The lowest S level of three bosons on a centre of charge 4, by a homotopy in the repulsion

Three identical spinless bosons of unit mass and charge −1 move around a fixed charge Z = 4. In the continuum and in atomic units, H = Σᵢ(pᵢ²/2 − 4/rᵢ) + Σᵢ<ⱼ 1/rᵢⱼ. The sector S has L = 0 and even parity, with multiplets at E₁ ≤ E₂ ≤ …. Enclose E₁, starting from the fact that E₃ and the levels below it are at least what they would be without repulsion.

Bounds on energies are rounded outwards (lower ones down, upper ones up), with the limit on Z rounded down. Gaps and distances come from the printed numbers.

In lengths 1/Z, H/Z² = H₀ + λV, where H₀ is hydrogenic, V is the repulsion and λ = 1/Z. As V ≥ 0, each level eₖ(λ) rises with λ, so a lower bound proved at one λ holds at all larger ones. Near λ = 0:
k | configuration | eₖ(0) | slope
1 | 1s³ | −3/2 ≥ −1.50000 | 1.8750
2 | 1s²2s | −9/8 ≥ −1.12500 | 1.0886
3 | 1s²3s | −19/18 ≥ −1.05556 | 0.8355

Temple's inequality needs a lower bound on e₂ above the trial energy. To first order, e₁ passes e₂(0) at Z = 1.8750/0.37500 = 5.00. So we start higher, from ρ = e₃(0), and raise λ, if there's room, until the level beneath has nearly reached ρ. The Lehmann–Goerisch method, in ball arithmetic, then bounds all levels under ρ from below, and the best bound so far on the top one is the next ρ. The trial functions are sums of Gaussians exp(−Σ aᵢⱼ rᵢ·rⱼ), projected on S.

1. λ = 0.0658, with ρ = −1.05556 ≤ e₃. First order would put e₂ at −1.0534. With 280 Gaussians (24 s) the Ritz values are −1.38010 and −1.05594, and the lower bounds −1.38011 and −1.05693. The top Ritz value is 0.00038 below ρ, and the new bound on e₂ is 0.00099 below that.

So E₂ ≥ −1.05693Z² for every Z ≤ 15.1. The chain has kept 98% of the distance from e₂(0) to e₃(0). With this ρ, one vector of 240 Gaussians, reoptimized for each Z, gives the following, where gaps are relative to the upper bound's rise above e₁(0).
Z | e₁ ≤ | distance below ρ | e₁ ≥ | gap
4 | −1.081246 | 0.024316 | −1.081252 | 0.0014%
5 | −1.157035 | 0.100105 | −1.157037 | 0.00058%
7 | −1.248513 | 0.191583 | −1.248515 | 0.00080%

For Z = 4, multiplying by 16 gives −17.3000320 ≤ E₁ ≤ −17.2999360 and E₂ − E₁ ≥ 0.38. The bare e₂(0) would have been 0.044 too low. No such chain can start above H₀'s continuum, which is no higher than −1 in this sector. To first order e₁ gets there at Z = 3.8.